A sum of squares for the XYZ model on a triangle

Each site has a spin ½ with Pauli matrices X, Y, Z, and a string is a product of these. Enclose the lowest eigenvalue E₀ of
  (a) H = 2X₁X₂ + 2X₁X₃ + X₂X₃ + 3Y₁Y₂ + 3Y₁Y₃ + Y₂Y₃ + Z₁Z₂ + Z₁Z₃ + Z₂Z₃
  (b) H = 4X₁X₂ + 4X₁X₃ + 4X₂X₃ + Y₁Y₂ + Y₁Y₃ + Y₂Y₃ + 4Z₁Z₂ + 4Z₁Z₃ + 4Z₂Z₃
  (c) H = −X₁X₂ − X₁X₃ − X₂X₃ + 2Y₁Y₂ + 2Y₁Y₃ + 2Y₂Y₃ + 4Z₁Z₂ + 4Z₁Z₃ + 4Z₂Z₃

Bounds are rounded outwards (lower ones down, upper ones up). Percentages come from the rounded numbers as printed.

(a) Giving each term its own lowest eigenvalue, E₀ ≥ −15. The aim is to write the energy as a constant plus squares A†A, whose means cannot be negative. H is unchanged by the site permutation (2 3). Average the ground state over the group that this generates, and write ≃ between operators that then have equal means. Then H ≃ 4X₁X₂ + X₂X₃ + 6Y₁Y₂ + Y₂Y₃ + 2Z₁Z₂ + Z₂Z₃. In A†A, two strings with real coefficients leave a cross term only if they commute, and a relative factor i reverses that. Take
  A₁ = 2Y₁Z₂ + 3Z₁Y₂ + 11Y₁Z₃ + 9Y₂Z₃ + 6Z₁Y₃ + 2Z₂Y₃
    A₁² = 255 + 12X₁X₂ + 44Z₂Z₃ + 8Y₁Y₃ + 54Z₁Z₃ + 36Y₂Y₃ + 198Y₁Y₂ + 132X₁X₃ + 36X₂X₃ + 24Z₁Z₂ ≃ 255 + 144X₁X₂ + 44Z₂Z₃ + 206Y₁Y₂ + 78Z₁Z₂ + 36Y₂Y₃ + 36X₂X₃
Let W = A₁², and compare it with the energy term by term:
operator | coefficient in W | in 36H
X₁X₂ | 144 | 144
X₂X₃ | 36 | 36
Y₁Y₂ | 206 | 216
Y₂Y₃ | 36 | 36
Z₁Z₂ | 78 | 72
Z₂Z₃ | 44 | 36
1 | 255 | 0
So 36H ≃ W − 255 + 10Y₁Y₂ − 6Z₁Z₂ − 8Z₂Z₃. As ⟨W⟩ ≥ 0 and no string's mean exceeds 1 in size, E₀ ≥ (−255 − 10 − 6 − 8)/36 = −31/4 = −7.75.

For an upper bound, take the state (unnormalized, with Z = 1 on ↑):
  |↑↑↑⟩ − |↑↑↓⟩ − |↑↓↑⟩ − 6|↑↓↓⟩ + 2|↓↑↑⟩ + 4|↓↑↓⟩ + 4|↓↓↑⟩ on sites 1, 2 and 3, with ⟨X₁X₂⟩ = ⟨X₁X₃⟩ = −44/75, ⟨Y₁Y₂⟩ = ⟨Y₁Y₃⟩ = −4/5, ⟨Z₁Z₂⟩ = ⟨Z₁Z₃⟩ = −13/25, ⟨X₂X₃⟩ = 22/75, ⟨Y₂Y₃⟩ = 46/75, ⟨Z₂Z₃⟩ = 7/75
This gives ⟨H⟩ = 2·(−44/75) + 2·(−44/75) + 22/75 + 3·(−4/5) + 3·(−4/5) + 46/75 − 13/25 − 13/25 + 7/75 = −539/75 ≤ −7.1866.

Hence −7.75 ≤ E₀ ≤ −7.1866, a gap of 7.8% of the trial energy's depth below the spectrum's mean (at 0). Numerically (uncertified) E₀ ≈ −7.2262, so the lower bound has 93% of the slack.

(b) Term by term, E₀ ≥ −27. H is unchanged by the site permutations (1 2 3) and (1 2). Average the ground state over the group that these generate, and write ≃ between operators that then have equal means. Then H ≃ 12X₁X₂ + 3Y₁Y₂ + 12Z₁Z₂. Take
  A₁ = 7X₁X₂ + 3X₂X₃ − 6Y₁Y₂ − 12Y₂Y₃ + 8Z₂Z₃ − 4iZ₁Y₂X₃ − 7iY₁X₂Z₃ + iX₁Y₂Z₃ − 4iZ₁X₂Y₃ + 7iX₁Z₂Y₃
    A₁†A₁ = 433 + 186X₁X₃ + 190Z₁Z₂ + 206Z₁Z₃ + 174Z₂Z₃ + 38Y₁Y₃ + 50Y₂Y₃ + 206X₂X₃ + 184X₁X₂ + 56Y₁Y₂ ≃ 433 + 576X₁X₂ + 570Z₁Z₂ + 144Y₁Y₂
Let W = A₁†A₁:
operator | in W | in 48H
X₁X₂ | 576 | 576
Y₁Y₂ | 144 | 144
Z₁Z₂ | 570 | 576
1 | 433 | 0
So 48H ≃ W − 433 + 6Z₁Z₂. Thus E₀ ≥ (−433 − 6)/48 = −439/48 ≥ −9.1459.

For an upper bound, take the state:
  |↑↓↓⟩ − |↓↓↑⟩ on sites 1, 2 and 3, with ⟨X₁X₂⟩ = ⟨Y₁Y₂⟩ = ⟨Z₁Z₂⟩ = ⟨X₂X₃⟩ = ⟨Y₂Y₃⟩ = ⟨Z₂Z₃⟩ = 0, ⟨X₁X₃⟩ = ⟨Y₁Y₃⟩ = ⟨Z₁Z₃⟩ = −1
This gives ⟨H⟩ = 4·(−1) − 1 + 4·(−1) = −9.

Hence −9.1459 ≤ E₀ ≤ −9, a gap of 1.6% of the trial energy's depth below the spectrum's mean (at 0). Numerically E₀ ≈ −9.0000, so the lower bound has all of the slack.

(c) Term by term, E₀ ≥ −21. Average as before. Then H ≃ −3X₁X₂ + 6Y₁Y₂ + 12Z₁Z₂. Take
  A₁ = 3 − 5X₁X₃ + 3Y₁Y₂ + 7Y₁Y₃ + 3Y₂Y₃ + 5iY₁Z₂X₃ + 5iX₁Z₂Y₃
    A₁†A₁ = 151 − 30X₁X₃ + 60Y₁Y₂ + 60Y₁Y₃ + 60Y₂Y₃ + 120Z₁Z₃ + 120Z₁Z₂ + 120Z₂Z₃ − 30X₂X₃ − 30X₁X₂ ≃ 151 − 90X₁X₂ + 180Y₁Y₂ + 360Z₁Z₂
Let W = A₁†A₁:
operator | in W | in 30H
X₁X₂ | −90 | −90
Y₁Y₂ | 180 | 180
Z₁Z₂ | 360 | 360
1 | 151 | 0
So 30H ≃ W − 151. As ⟨W⟩ ≥ 0, E₀ ≥ −151/30 ≥ −5.0334.

For an upper bound, take the state:
  |↑↓↓⟩ − |↓↓↑⟩ on sites 1, 2 and 3, with ⟨X₁X₂⟩ = ⟨Y₁Y₂⟩ = ⟨Z₁Z₂⟩ = ⟨X₂X₃⟩ = ⟨Y₂Y₃⟩ = ⟨Z₂Z₃⟩ = 0, ⟨X₁X₃⟩ = ⟨Y₁Y₃⟩ = ⟨Z₁Z₃⟩ = −1
This gives ⟨H⟩ = 1 + 2·(−1) + 4·(−1) = −5.

Hence −5.0334 ≤ E₀ ≤ −5, a gap of 0.67% of the trial energy's depth below the spectrum's mean (at 0). Numerically E₀ ≈ −5.0000, so the lower bound has all of the slack.